Ground-state energy in 8 dimensions of matter with the Riesz repulsion 1/r¹⁰

Identical classical particles lie in 8 dimensions at mean density 1, with the pair energy v(r) = 1/r¹⁰. Bound e₀, the infimum of the energy per particle e over all periodic configurations, with any cell and any number of particles in it.

Bounds are rounded outwards (lower ones down, upper ones up). Gaps come from the printed bounds, and shares of the slack are rounded so that they add up.

The potential is a mixture of Gaussians, v = ∫ exp(−τr²) dμ with dμ = τ⁴ dτ/Γ(5). Each is positive and has a positive transform, so it contributes at least the larger of 0 and [(π/τ)⁴ − 1]/2. So split v at τ = π into the narrow part s = Γ(5, πr²)/(Γ(5) r¹⁰) and the wide part w, with ŵ(k) = ∫₀^π (π/τ)⁴ exp(−π²k²/τ) dμ. Poisson summation gives
e = b + ½ Σ n s(r) + ½ Σ m ŵ(k),
where n is the mean number of partners at distance r, m ≥ 0 is the Bragg intensity at |k| > 0 (1 for each reciprocal vector of a lattice), and transforms use exp(−2πik·x). Both sums are nonnegative, as in Onsager's argument, so e₀ ≥ b = [ŵ(0) − w(0)]/2 ≈ (12.7508 − 2.5502)/2, which rounds down to 5.1003.

Crystals, with both sums taken over all shells and their tails bounded:
crystal | first two r (n) | ½ Σ n s | first two k (m) | ½ Σ m ŵ | e, at most
E₈ | 1.414 (240), 2 (2160) | 0.939 | 1.414 (240), 2 (2160) | 0.357 | 6.397
D₈ | 1.297 (112), 1.834 (1136) | 1.659 | 1.091 (16), 1.542 (368) | 0.593 | 7.353
A₈ | 1.233 (72), 1.743 (756) | 2.194 | 1.082 (18), 1.431 (72) | 0.685 | 7.980
D₈* | 1.091 (16), 1.542 (368) | 2.618 | 1.297 (112), 1.834 (1136) | 0.529 | 8.248
A₈* | 1.082 (18), 1.431 (72) | 3.187 | 1.233 (72), 1.743 (756) | 0.624 | 8.912
ℤ⁸ | 1 (16), 1.414 (112) | 6.805 | 1 (16), 1.414 (112) | 1.100 | 13.006
Carried to more digits, the first has e ≤ 6.3962918.

The sums can't both be small. For any radial Schwartz function g, Σ n g(r) − Σ m ĝ(k) = ĝ(0) − g(0), so g ≤ s and ĝ ≥ −ŵ give Cohn and Kumar's bound e₀ ≥ b + [ĝ(0) − g(0)]/2. One shell, the same in r and k, satisfies this identity for every cubic in x = πr² times e⁻ˣ if x² − 9x + 15 = 0 and n = m = eˣ/((1/2)x − 1). The larger root is x = 6.791, so r = 1.4703 and n = 371.5. A cubic can thus gain at most (371.5/2)(0.004086 + 0.001666), which rounds up to 1.07. With x = πr² and y = πk², the transform takes x, x², x³ times e⁻ˣ to 4 − y, 20 − 10y + y², 120 − 90y + 18y² − y³ times e⁻ʸ. So
g = (0.553 + 0.213x + 0.278x² − 0.0358x³) e⁻ˣ has
ĝ = (2.669 + 0.229y − 0.3664y² + 0.0358y³) e⁻ʸ.
Interval arithmetic proves both inequalities for this pair, which gains 1.058: e₀ ≥ 6.15.

Optimized polynomials, verified in the same way. Gaps are relative to the upper bound. The shells (uncertified) are the first with a weight over 0.001 in the relaxed optimum, the cheapest n, m ≥ 0 that obey Poisson's formula to that degree. No configuration need have them.
degree | r (n) | k (m) | lower bound | gap | seconds
3 | 1.47 (372) | 1.47 (372) | 6.168 | 3.6% | 0.06
7 | 1.425 (262), 2.075 (3546) | 1.425 (262), 2.075 (3546) | 6.3532 | 0.67% | 0.09
11 | 1.417 (245), 2.02 (2488) | 1.417 (245), 2.02 (2488) | 6.3861 | 0.16% | 0.1
19 | 1.414 (240), 2.002 (2187) | 1.414 (240), 2.002 (2187) | 6.395529 | 0.012% | 0.2
31 | 1.414 (240), 2 (2161) | 1.414 (240), 2 (2161) | 6.3962620 | 0.00047% | 0.3
So 6.3962620 ≤ e₀ ≤ 6.3962918. Cohn, Kumar, Miller, Radchenko and Viazovska proved the E₈ lattice optimal for every Gaussian, so it is the true ground state here.

On the E₈ crystal, the slack n (s − g)/2 or m (ŵ + ĝ)/2 of the last g is shared as under 0.1% at r = 1.414, under 0.1% at r = 2, 0.2% at r = 2.449, under 0.1% at k = 1.414, 0.1% at k = 2, 0.2% at k = 2.449 and 99.5% farther out.

With the g of degree 31, Σ n (s − g) is at most twice the gap of 2.98×10⁻⁵ in any configuration at least as good as the best crystal here. For r ≤ 1.15, s − g ≥ 0.074, so a particle averages at most 0.00081 partners there, where an ideal gas has 12. For r ≤ 1.25, s − g ≥ 0.013, so a particle averages at most 0.0046 partners there, where an ideal gas has 24. For 1.55 ≤ r ≤ 1.75, s − g ≥ 0.00027, so a particle averages at most 0.23 partners there, where an ideal gas has 222.